A lower bound from overlapping impurity models for a C₂₂H₁₄ hydrocarbon with one square, three hexagons and one octagon in the Hubbard model

The molecule is C₂₂H₁₄, with the SMILES C1=CC=C2C(=C1)C1=C(C=C1)C1=CC=CC=C1C1=CC=CC=C21. Its 22 carbons, numbered in that order, have one π orbital each, and the 26 bonds are 1–2–3–4–5–6, 7–8–9–10, 11–12–…–22, 1–6, 4–22, 5–7, 7–10, 8–11, 11–16 and 17–22. The Hamiltonian is H = −t Σ hᵢⱼ + U Σ nᵢ↑nᵢ↓, where hᵢⱼ = Σσ (c†ᵢσ cⱼσ + h.c.) hops along a bond. Here t = 1 and U = 4, so energies are in units of t.

We bound E₀, the lowest energy of this finite lattice model with 22 π electrons, by writing H as small impurity models plus free electrons.

Bounds are rounded outwards (lower ones down, upper ones up). Gaps and their percentages come from the printed numbers.

The Hückel levels are ±2.556, ±2.178, ±2.150, ±1.776, ±1.334, ±1.297, ±1.162, ±1, ±0.843, ±0.650 and ±0.043, so 22 free electrons close a shell below a gap of 0.086. The best determinant found, which breaks spin symmetry with |n↑ − n↓| up to 0.81, gives −11.854 and a matrix-product state of bond dimension 320 gives E₀ ≤ −14.288. The difference, 2.434, serves as the correlation energy.

Let P be the spin-summed density matrix of free electrons at a temperature τ. For τ = 1, the best of seven tried for single atoms, the chemical potential is 0.00 and the occupations, each rounded from its full value, are 1.86, 1.80, 1.79, 1.71, 1.58, 1.57, 1.52, 1.46, 1.40, 1.31, 1.02, 0.98, 0.69, 0.60, 0.54, 0.48, 0.43, 0.42, 0.29, 0.21, 0.20 and 0.14. In P, atom i is tied to just one other orbital, its bath fᵢ ∝ Σ Pᵢⱼcⱼ over j ≠ i. Since 4n↑n↓ = 2(n − 1)² + 2(n − 1), we take from H, for each atom, the two-orbital piece 2(nᵢ − 1)² − vΣσ(c†ᵢσfᵢσ + h.c.), with fᵢ normalized. What remains has no interaction, and the lowest energies of all the parts add up to a lower bound, although the fᵢ overlap. A piece's lowest energy is 1 − √(1 + 4v²). Below, fᵢ is row i of 100P, rounded and without its smallest entries, for the first of the equivalent atoms; v is tuned; and the slack is the piece's mean in the symmetry-averaged trial state less its bound.

atoms | fᵢ ∝ | v | energy ≥ | slack
1, 13 | 41c₂ + 41c₆ − 5c₄ − 2c₇ | 0.58 | −0.5316 | 0.098
2, 14 | 41c₁ + 41c₃ − 5c₅ − 2c₂₂ | 0.66 | −0.6561 | 0.106
3, 15 | 41c₂ + 39c₄ − 5c₆ − 2c₇ − 2c₁₇ − 2c₂₁ | 0.6 | −0.5621 | 0.106
4, 16 | 39c₃ + 37c₅ + 36c₂₂ − 5c₁ − 2c₈ − 2c₁₀ − 2c₁₆ − 2c₁₈ − 2c₂₀ | 0.71 | −0.7368 | 0.163
5, 11 | 39c₆ + 37c₄ + 37c₇ − 5c₂ − 5c₉ − 2c₁₁ − 2c₁₇ − 2c₂₁ | 0.7 | −0.7205 | 0.150
6, 12 | 41c₁ + 39c₅ − 5c₃ − 2c₈ − 2c₁₀ − 2c₂₂ | 0.63 | −0.6087 | 0.113
7, 8 | 37c₅ + 36c₁₀ + 34c₈ − 2c₁ − 2c₃ − 2c₁₂ − 2c₁₆ − 2c₂₂ | 0.67 | −0.6721 | 0.214
9, 10 | 39c₁₀ + 36c₈ − 5c₅ − 2c₁₂ − 2c₁₆ | 0.55 | −0.4867 | 0.148
17, 22 | 39c₁₈ + 37c₂₂ + 36c₁₆ − 5c₂₀ − 2c₃ − 2c₅ − 2c₈ − 2c₁₂ − 2c₁₄ | 0.66 | −0.6561 | 0.155
18, 21 | 41c₁₉ + 39c₁₇ − 5c₂₁ − 2c₄ − 2c₁₁ − 2c₁₅ | 0.62 | −0.5930 | 0.107
19, 20 | 41c₁₈ + 41c₂₀ − 5c₂₂ − 2c₁₆ | 0.62 | −0.5930 | 0.100

The 22 pieces add up to at least −13.6334. H's one-body matrix less theirs has eigenvalues e = ±0.7438, ±0.4852, ±0.4279, ±0.2499, ±0.0962, ±0.0853, ±0.0321, ±0.0050, ±0.0036, ±0.0029 and ±0.0015, and the remainder is Σ e(n − 1) over those orbitals. With 22 electrons Σ e(n − 1) is at least −4.267, so E₀ ≥ −4.267 − 13.6334 = −17.9004. The 22 pieces' slacks add up to 2.920, which is 81% of the 3.6124 between this and the upper bound.

With P unrounded, τ sets how far the baths reach. A piece can also be a bond with its baths (orthogonalized to it and each other), any one-body terms and tuned shares of U. Each bound is found and verified in about 0.2 s for atoms and 2.0 s for bonds, and gaps are shares of the correlation energy.

τ | neighbours' share of Σ Pᵢⱼ², i ≠ j | E₀ ≥ from 22 atoms | gap | E₀ ≥ from 26 bonds | gap
0.1 | 88% | −19.972 | 234% | −17.655 | 138%
0.2 | 89% | −19.557 | 216% | −17.403 | 128%
0.3 | 91% | −19.096 | 198% | −17.064 | 114%
0.5 | 95% | −18.365 | 168% | −16.391 | 86%
0.7 | 97% | −18.020 | 153% | −15.943 | 68%
1 | 99% | −17.891 | 148% | −15.615 | 55%
2 | 99.9% | −18.042 | 154% | −15.933 | 68%

Without baths, the bounds and gaps are −29.978 (645%) for atoms, −25.145 (446%) for bonds, −19.799 (226%) for triples and −16.826 (104%) for connected sets of four. At best, −15.615 ≤ E₀ ≤ −14.288. At other U, the best of those temperatures give:

U | best determinant | E₀ ≤ | τ | E₀ ≥ from atoms | gap | τ | E₀ ≥ from bonds | gap
2 | −19.336 | −20.615 | 0.5 | −22.787 | 170% | 0.7 | −21.566 | 74%
8 | −6.341 | −8.154 | 2 | −11.685 | 195% | 2 | −9.270 | 62%